Gap of a frustration-free condensate with 4 modes

N bosons with annihilators a, b, c, d have the Hamiltonian H/N, where H = B₁†B₁ + 2B₂†B₂ + B₃†B₃ + B₄†B₄ + B₅†B₅ + B₆†B₆ and
B₁ = ab − 2b²
B₂ = ac − ad
B₃ = ac − 2bd
B₄ = ad − 2bc
B₅ = c² − cd
B₆ = cd − d²
Bound the least nonzero level Δ as N → ∞.

All bounds are rounded outwards (lower ones down, upper ones up). The percentage width comes from the printed bounds.

H is a sum of positive terms hᵢⱼ, one for each pair of particles. On monomials in the creation operators it acts by differentiation, and is an integer matrix. It conserves n(c) + n(d). Two particles: H = [[1,−4], [−2,8]] on ab,b²; H = [[3,−2,0,−2], [−2,3,−2,0], [0,−2,4,0], [−2,0,0,4]] on ac,ad,bc,bd; H = [[2,−1,0], [−2,2,−2], [0,−1,2]] on c²,cd,d²; and H = 0 on any other pair. So a pair term has norm 9.

Upper bounds. A condensate φ on which every B vanishes has zero energy. Move one boson to an eigenvector of the weighted sum of ∇B∇Bᵀ/|φ|². That state is an eigenstate of H/N up to an error of order 1/√N, so each nonzero eigenvalue x is at least Δ. A search for condensates with low x gave these examples. By amplitudes a:b:c:d,
1:0:0:0 has [[0,0,0,0], [0,1,0,0], [0,0,3,−2], [0,0,−2,3]], x(x − 1)²(x − 5) = 0, so Δ ≤ 1.
2:1:0:0 has [[1,−2,0,0], [−2,4,0,0], [0,0,16,−16], [0,0,−16,16]]/5, x²(x − 1)(5x − 32) = 0, so Δ ≤ 1.
0:0:1:1 has [[1,−2,0,0], [−2,4,0,0], [0,0,1,−1], [0,0,−1,1]], x²(x − 2)(x − 5) = 0, so Δ ≤ 2.
12:6:1:1 has [[19,−38,0,0], [−38,76,0,0], [0,0,289,−289], [0,0,−289,289]]/91, x²(91x − 95)(91x − 578) = 0, so Δ ≤ 95/91.
2:1:1:1 has [[3,−6,0,0], [−6,12,0,0], [0,0,18,−18], [0,0,−18,18]]/7, x²(7x − 15)(7x − 36) = 0, so Δ ≤ 15/7.
2:1:2:2 has [[9,−18,0,0], [−18,36,0,0], [0,0,24,−24], [0,0,−24,24]]/13, x²(13x − 45)(13x − 48) = 0, so Δ ≤ 45/13.

Lower bounds. H² sums products of pair terms that coincide (≥ 0), share one particle (T) or are disjoint (R ≥ 0). If T + tR ≥ κH for n particles and some fixed t, averaging over the n-subsets of N particles gives T + tR(n − 3)/(N − 3) ≥ κH(N − 2)/(n − 2). For large N the left side is at most H², so Δ ≥ κ/(n − 2). For n = 3, κ is the least generalized eigenvalue away from the zero mode. On the classes of connected states on which H acts:
a²b,ab²,b³: H = [[2,−4,0], [−4,10,−12], [0,−4,24]], T = [[2,−12,48], [−12,74,−300], [16,−100,408]], κ² − 18κ + 1 = 0, κ = 9 − 4√5
a²c,a²d,abc,abd,b²c,b²d: H = [[6,−4,0,−2,0,0], [−4,6,−2,0,0,0], [0,−4,8,−2,−4,−4], [−4,0,−2,8,−4,−4], [0,0,−2,−2,16,0], [0,0,−2,−2,0,16]], T = [[26,−24,8,−14,8,8], [−24,26,−14,8,8,8], [16,−28,46,−4,−60,−60], [−28,16,−4,46,−60,−60], [8,8,−30,−30,160,16], [8,8,−30,−30,16,160]], (κ − 9)(23κ² − 206κ + 383)(κ² − 12κ + 3) = 0, κ = 6 − √33
ac²,acd,ad²,bc²,bcd,bd²: H = [[8,−3,0,0,−2,0], [−6,8,−6,−4,0,−4], [0,−3,8,0,−2,0], [0,−2,0,10,−1,0], [−4,0,−4,−2,10,−2], [0,−2,0,0,−1,10]], T = [[50,−32,24,8,−22,16], [−64,74,−64,−44,24,−44], [24,−32,50,16,−22,8], [8,−22,16,64,−16,8], [−44,24,−44,−32,72,−32], [16,−22,8,8,−16,64]], (κ − 5)(20κ² − 177κ + 348)(19κ² − 321κ + 1216) = 0, κ = 2.948
c³,c²d,cd²,d³: H = [[6,−2,0,0], [−6,6,−4,0], [0,−4,6,−6], [0,0,−2,6]], T = [[30,−16,6,0], [−48,42,−32,18], [18,−32,42,−48], [0,6,−16,30]], (κ − 2)(κ − 5)(κ − 8) = 0, κ = 2
So Δ ≥ 0.0557.
For n = 4, t = 1, κ is the least generalized eigenvalue away from the zero mode. On the classes of connected states on which H acts:
a³b,a²b²,ab³,b⁴: H = [[3,−4,0,0], [−6,12,−12,0], [0,−8,27,−24], [0,0,−6,48]], T + R = [[6,−24,48,0], [−36,156,−360,288], [48,−240,726,−1584], [0,48,−396,2016]], (κ − 18)(κ² − 45κ + 6) = 0, κ = (45 − √2001)/2
the 8 states connected to a³c: (κ − 7)(19κ − 238)(17κ² − 756κ + 7588)(3κ³ − 139κ² + 1296κ − 652) = 0, κ = 0.5332
the 9 states connected to a²c²: (3κ² − 83κ + 362)(1519κ³ − 61852κ² + 775484κ − 3062272)(898κ³ − 52701κ² + 1001266κ − 6101536) = 0, κ = (83 − √2545)/6
the 8 states connected to ac³: (κ − 10)(43κ² − 788κ + 3068)(47κ² − 1429κ + 10782)(17κ² − 714κ + 7056) = 0, κ = 5.612
c⁴,c³d,c²d²,cd³,d⁴: H = [[12,−3,0,0,0], [−12,12,−6,0,0], [0,−9,12,−9,0], [0,0,−6,12,−12], [0,0,0,−3,12]], T + R = [[144,−60,16,0,0], [−240,192,−120,48,0], [96,−180,208,−180,96], [0,48,−120,192,−240], [0,0,16,−60,144]], (κ − 4)(3κ − 28)(3κ − 44)(κ − 20) = 0, κ = 4
So Δ ≥ 0.0668.

Lower bounds on Δ as n grows. Knabe's version uses only the n-particle gap ε and the pair term's norm, and the other columns are κ/(n − 2):
n | largest matrix | gap ε of H ≥ | Knabe (ε − 9)/(n − 2) | t = 0 | t = 1 | t = 100 | seconds
3 | 6 | 4 | none | 0.0557 | 0.0557 | 0.0557 | 0.04
4 | 9 | 5.75 | none | 0.0557 | 0.0668 | 0.108 | 0.05
5 | 12 | 6.151 | none | 0.0557 | 0.0779 | 0.161 | 0.06
7 | 20 | 7.006 | none | 0.0557 | 0.100 | 0.264 | 0.09
10 | 36 | 8.42 | none | 0.0557 | 0.133 | 0.406 | 0.1
15 | 72 | 11.13 | 0.163 | 0.0557 | 0.188 | 0.604 | 0.3
25 | 182 | 15.84 | 0.297 | 0.0557 | 0.297 | 0.844 | 2

So 0.844 ≤ Δ ≤ 1, a width of 16% of the upper bound. A worst state (uncertified) at n = 25, t = 100 has mean composition 88:12:≈0:≈0%, against 80:20:0:0% for the nearest tied best condensate above.